Positive kernels for the spin-½ chain with Heisenberg couplings 2/(r(r + 1)) and short-range Ising bonds

Each site n ∈ ℤ has a spin Sₙ of length ½ (ħ = 1), and

H = Σₙ Σᵣ J(r) Sₙ·Sₙ₊ᵣ + Σₙ [0.5 SᶻₙSᶻₙ₊₁],

with J(r) = 2/(r(r + 1)) for every r ≥ 1. Bound the ground-state energy per site, e, with no cut-off on the range.

Bounds are rounded outwards (lower ones down, upper ones up), and each term of a lower bound, such as the self-energy, is rounded down. Gaps and percentages come from the printed numbers.

For a block of ℓ adjacent spins with total spin T, let Q(ℓ) = T² ≥ 0. Summed over positions, it holds each pair at distance r < ℓ with weight 2(ℓ − r), and each Sₙ² with weight ℓ. Since J = 1, 1/3, 1/6, 1/10, 1/15, 1/21, … is convex, the numbers a(ℓ) = [J(ℓ − 1) − 2J(ℓ) + J(ℓ + 1)]/2 are positive: a(4) = 1/60, a(5) = 1/140, a(6) = 1/280, a(7) = 1/504, …. Per site, the sum of a(ℓ)Q(ℓ) over ℓ ≥ 4 is ½G(0) Sₙ² + Σᵣ G(r) Sₙ·Sₙ₊ᵣ, where G equals J for r ≥ 3 and continues inwards along a straight line, G(2) = 7/30, G(1) = 3/10 and G(0) = 11/30. G is called a positive kernel because this operator is nonnegative. Odd blocks have half-integer spin and Q ≥ 3/4, so it is even at least (3/4)[a(5) + a(7) + …] ≥ 0.0080.

Taking that operator out of H leaves J − G = 7/10 at r = 1 and 1/10 at r = 2, the short-range terms, and the self-energy −(11/60) Sₙ² = −11/80. Apart from that constant, this is the sum of the translates of

K = (7/20) (S₁·S₂ + S₂·S₃) + (1/10) S₁·S₃ + (1/4) (Sᶻ₁Sᶻ₂ + Sᶻ₂Sᶻ₃),

and so at least K's lowest level per site. The sectors of K begin at −(5 + √134)/40 ≈ −0.4144 for total Sᶻ = ±½ (3 states) and 0.325 for ±3/2 (1). So e ≥ −0.4144 − 0.1375 + 0.008 = −0.5439.

A matrix-product state of bond dimension 24, with blocks of over 49 spins bounded piecewise by Cauchy–Schwarz, gives e ≤ −0.480. It has ⟨Q(4)⟩ = 0.79, ⟨Q(5)⟩ = 0.93, ⟨Q(6)⟩ = 0.90, ⟨Q(7)⟩ = 1.01 and ⟨Q(12)⟩ = 1.12. Its Σ a(ℓ)[⟨Q(ℓ)⟩ − min Q(ℓ)] over 4 ≤ ℓ ≤ 49 is 0.021, which is 33% of the gap from −0.480 down to −0.5439.

Using only blocks with ℓ ≥ 6 gives G(0), …, G(4) ≈ 0.1619, 0.1429, 0.1238, 0.1048, 0.0857, so J − G ≈ 0.8571, 0.2095, 0.0619, 0.0143. Sharing each remaining term unevenly among its copies on five spins gives

K = 0.1 S₁·S₂ + 0.32855 S₂·S₃ + 0.32855 S₃·S₄ + 0.1 S₄·S₅ + 0.2095 S₂·S₄ + 0.03095 S₁·S₄ + 0.03095 S₂·S₅ + 0.0143 S₁·S₅ + 0.1 Sᶻ₁Sᶻ₂ + 0.15 Sᶻ₂Sᶻ₃ + 0.15 Sᶻ₃Sᶻ₄ + 0.1 Sᶻ₄Sᶻ₅.

The sectors of K begin at −0.45233 for total Sᶻ = ±½, −0.249 for ±3/2 and 0.4107 for ±5/2. So e ≥ −0.4524 − 0.0608 (self-energy) + 0.0027 (odd blocks) − 0.0001 (rounding of the couplings) = −0.5106.

Below, couplings that fit in a cluster are bounded by minimizing over density matrices with equal left and right marginals. The longer ones are each set to their least value, −0.75 J(r), or absorbed in a kernel that equals J at those distances. It is the straight line, or an optimized one that may hold any squares of weighted sums of 25 adjacent spins and reweight the odd blocks. A gap is the distance to −0.480 as a fraction of |e| ≈ 0.480.

spins | ΣJ beyond the cluster | bond by bond | gap | straight line | gap | optimized | gap | its time
3 | 0.67 | −1.005 | 109% | −0.5439 | 13% | −0.542 | 13% | 0.1 s
4 | 0.50 | −0.963 | 101% | −0.543 | 13% | −0.541 | 13% | 0.2 s
5 | 0.40 | −0.799 | 66% | −0.510 | 6.3% | −0.509 | 6.0% | 0.2 s
6 | 0.33 | −0.780 | 63% | −0.510 | 6.3% | −0.509 | 6.0% | 0.3 s
7 | 0.29 | −0.707 | 47% | −0.498 | 3.8% | −0.497 | 3.5% | 0.4 s
8 | 0.25 | −0.696 | 45% | −0.498 | 3.8% | −0.497 | 3.5% | 4 s

Altogether −0.497 ≤ e ≤ −0.480. The lower bound comes from the table's optimized entry for eight spins, by a separate certificate that is not printed. On eight spins the optimized kernel leaves a gap of 0.017, 13 times smaller than the 0.216 from bounding far bonds one by one. The kernels there, and the uncertified means of Sₙ·Sₙ₊ᵣ, are:

r | J | straight-line G | optimized G | mean with the optimized G | in the trial state
0 | – | 0.072 | 0.072 | – | –
1 | 1.0 | 0.067 | 0.068 | −0.451 | −0.438
2 | 0.33 | 0.061 | 0.064 | 0.190 | 0.175
3 | 0.17 | 0.056 | 0.059 | −0.178 | −0.141
4 | 0.10 | 0.050 | 0.053 | 0.143 | 0.100
5 | 0.067 | 0.044 | 0.047 | −0.178 | −0.090
6 | 0.048 | 0.039 | 0.041 | 0.190 | 0.074
7 | 0.036 | 0.033 | 0.035 | −0.451 | −0.069